A sum of squares for the Ising model in a tilted field on an infinite comb

Each site has a spin ½ with Pauli matrices X, Y, Z, and a string is a product of these. H is the sum of h over all shifts of the site numbers by multiples of 2. Enclose the ground-state energy per cell, e₀, for
  (a) h = −4Z₁Z₂ − Z₁Z₃ − X₁ − 3X₂ − Z₁ − Z₂
  (b) h = 3Z₁Z₂ + 3Z₁Z₃ − X₁ − X₂ − 2Z₁ − 2Z₂
  (c) h = Z₁Z₂ + 3Z₁Z₃ − 2X₁ − 2X₂ − 2Z₁ − Z₂

Bounds are rounded outwards (lower ones down, upper ones up). Unless stated otherwise, percentages come from the rounded numbers as printed.

(a) Giving each term its own lowest eigenvalue, e₀ ≥ −11. The aim is to write the energy as a constant plus squares A†A, whose means cannot be negative. H is unchanged by shifts. Average the ground state over them, and write ≃ between operators that then have equal means. In A†A, two strings with real coefficients leave a cross term only if they commute, and a relative factor i reverses that. Take
  A₁ = 2 − 3Z₁ + Z₃ + iY₁
    A₁†A₁ = 15 − 12Z₁ + 4Z₃ − 6Z₁Z₃ − 6X₁ ≃ 15 − 8Z₁ − 6Z₁Z₃ − 6X₁
  A₂ = 6 − 4Z₁Z₂ − 3X₂ − Z₂
    A₂² = 62 − 48Z₁Z₂ − 36X₂ − 12Z₂ + 8Z₁
Let W = 2A₁†A₁ + A₂², and compare it with the energy term by term:
operator | coefficient in W | in 12h
Z₁Z₂ | −48 | −48
Z₁Z₃ | 2·(−6) = −12 | −12
X₁ | 2·(−6) = −12 | −12
X₂ | −36 | −36
Z₁ | 2·(−8) + 8 = −8 | −12
Z₂ | −12 | −12
1 | 2·15 + 62 = 92 | 0
So 12h ≃ W − 92 − 4Z₁. As ⟨W⟩ ≥ 0 and no string's mean exceeds 1 in size, e₀ ≥ (−92 − 4)/12 = −8.

For an upper bound, start from the state with Z₁ = X₂ = 1, repeated every two sites. With c = cos θ and s = sin θ, U = exp(iθG/2) has U†PU = cP + i·sPG if P anticommutes with G. Apply U, with all its repeats, in turn for
  G = Y₂, c₁ = 3/5, s₁ = 4/5
  G = Y₁, c₂ = 40/41, s₂ = −9/41
Only products of the fixed strings have nonzero means in the starting state, so ⟨Z₁Z₂⟩ = s₁c₂ = 32/41, ⟨Z₁Z₃⟩ = c₂² = 1600/1681, ⟨X₁⟩ = −s₂ = 9/41, ⟨X₂⟩ = c₁ = 3/5, ⟨Z₁⟩ = c₂ = 40/41, ⟨Z₂⟩ = s₁ = 4/5. This gives ⟨h⟩ = −4·(32/41) − 1600/1681 − 9/41 − 3·(3/5) − 40/41 − 4/5 ≤ −7.8688.

Hence −8 ≤ e₀ ≤ −7.8688, a gap of 1.7% of the trial energy's depth below the spectrum's mean (at 0). A ring of 12 sites gives −7.919 (uncertified). Of the unrounded lower bound's slack in that ring, in shares rounded to add up, the squares in turn hold 62%, 31%, and the leftover terms 7%.

(b) Term by term, e₀ ≥ −12. Average as before. Take
  A₁ = 8 + 6Z₁Z₂ − 2X₂ − 3Z₁ − 2Z₂ − iY₂
    A₁†A₁ = 118 + 108Z₁Z₂ − 28X₂ − 72Z₁ − 72Z₂
  A₂ = 3 + 3Z₁Z₃ − iZ₁Y₃
    A₂†A₂ = 19 + 18Z₁Z₃ − 6X₃ ≃ 19 + 18Z₁Z₃ − 6X₁
Let W = A₁†A₁ + 6A₂†A₂:
operator | in W | in 36h
Z₁Z₂ | 108 | 108
Z₁Z₃ | 6·18 = 108 | 108
X₁ | 6·(−6) = −36 | −36
X₂ | −28 | −36
Z₁ | −72 | −72
Z₂ | −72 | −72
1 | 118 + 6·19 = 232 | 0
So 36h ≃ W − 232 − 8X₂. Thus e₀ ≥ (−232 − 8)/36 = −20/3 ≥ −6.6667.

For an upper bound, take these blocks side by side (unnormalized, with Z = 1 on ↑), repeated every four sites:
  |↑↑⟩ + 7|↓↑⟩ + |↓↓⟩ on sites 1 and 2, with ⟨X₁⟩ = ⟨X₂⟩ = 14/51, ⟨Z₁⟩ = −49/51, ⟨Z₂⟩ = 49/51, ⟨Z₁Z₂⟩ = −47/51
  |↑↑⟩ + 2|↑↓⟩ on sites 3 and 4, with ⟨X₃⟩ = 0, ⟨Z₃⟩ = 1, ⟨X₄⟩ = 4/5, ⟨Z₄⟩ = ⟨Z₃Z₄⟩ = −3/5
A term's mean is the product of its parts' means in the blocks. The terms of h and of its shift by 2 give e₀ ≤ [3·(−47/51) + 3·(−49/51) − 14/51 − 14/51 − 2·(−49/51) − 2·(49/51) + 3·(−3/5) + 3·(−49/51) − 4/5 − 2 − 2·(−3/5)]/2 = −1591/255 ≤ −6.2392.

Hence −6.6667 ≤ e₀ ≤ −6.2392, a gap of 6.9% of the trial energy's depth below the spectrum's mean (at 0). A ring of 12 sites gives −6.319. The squares hold 39%, 26%, and the leftover terms 35%.

(c) Term by term, e₀ ≥ −11. Average as before. Take
  A₁ = 10 + 7Z₁Z₃ − 2X₁ − Z₁ − 7X₃ − Z₃ − iY₃ + 3iY₃Z₅
    A₁†A₁ = 214 + 142Z₁Z₃ − 40X₁ − 34Z₁ − 138X₃ − 48Z₃ + 42Z₁X₃Z₅ + 28X₁X₃ + 4X₁Z₃ + 42Z₃Z₅ − 6X₃Z₅ − 6Z₅ ≃ 214 + 184Z₁Z₃ − 178X₁ − 88Z₁ + 42Z₁X₃Z₅ + 28X₁X₃ − 2X₁Z₃
  A₂ = 7 + Z₁Z₂ − 6X₂ − Z₁ − 3Z₂ + 2iZ₁Y₂
    A₂†A₂ = 100 + 44Z₁Z₂ − 80X₂ − 20Z₁ − 44Z₂
  A₃ = 2X₁ − 7X₃ − 2iY₃ + 6iY₃Z₅ + 3Z₁Z₅
    A₃†A₃ = 102 − 28X₁X₃ − 28Z₃ + 84Z₃Z₅ − 42Z₁X₃Z₅ − 24Z₅ ≃ 102 − 28X₁X₃ − 52Z₁ + 84Z₁Z₃ − 42Z₁X₃Z₅
Let W = A₁†A₁ + 2A₂†A₂ + A₃†A₃:
operator | in W | in 90h
Z₁Z₂ | 2·44 = 88 | 90
Z₁Z₃ | 184 + 84 = 268 | 270
X₁ | −178 | −180
X₂ | 2·(−80) = −160 | −180
Z₁ | −88 + 2·(−20) − 52 = −180 | −180
Z₂ | 2·(−44) = −88 | −90
Z₁X₃Z₅ | 42 − 42 = 0 | 0
X₁X₃ | 28 − 28 = 0 | 0
X₁Z₃ | −2 | 0
1 | 214 + 2·100 + 102 = 516 | 0
So 90h ≃ W − 516 + 2Z₁Z₂ + 2Z₁Z₃ − 2X₁ − 20X₂ − 2Z₂ + 2X₁Z₃. Thus e₀ ≥ (−516 − 2 − 2 − 2 − 20 − 2 − 2)/90 = −91/15 ≥ −6.0667.

For an upper bound, take these blocks side by side, repeated every four sites:
  2|↑⟩ + |↓⟩ on site 2, with ⟨X₂⟩ = 4/5, ⟨Z₂⟩ = 3/5
  |↑↑⟩ + 6|↑↓⟩ + |↓↓⟩ on sites 3 and 5, with ⟨X₃⟩ = ⟨X₅⟩ = 6/19, ⟨Z₃⟩ = 18/19, ⟨Z₅⟩ = −18/19, ⟨Z₃Z₅⟩ = −17/19
  |↑⟩ + |↓⟩ on site 4, with ⟨X₄⟩ = 1, ⟨Z₄⟩ = 0
The terms of h and of its shift by 2 give e₀ ≤ [(−18/19)·(3/5) + 3·(−18/19)·(18/19) − 2·(6/19) − 2·(4/5) − 2·(−18/19) − 3/5 + 3·(−17/19) − 2·(6/19) − 2 − 2·(18/19)]/2 ≤ −5.7041.

Hence −6.0667 ≤ e₀ ≤ −5.7041, a gap of 6.4% of the trial energy's depth below the spectrum's mean (at 0). A ring of 12 sites gives −5.772. The squares hold 15%, 9%, 42%, and the leftover terms 34%.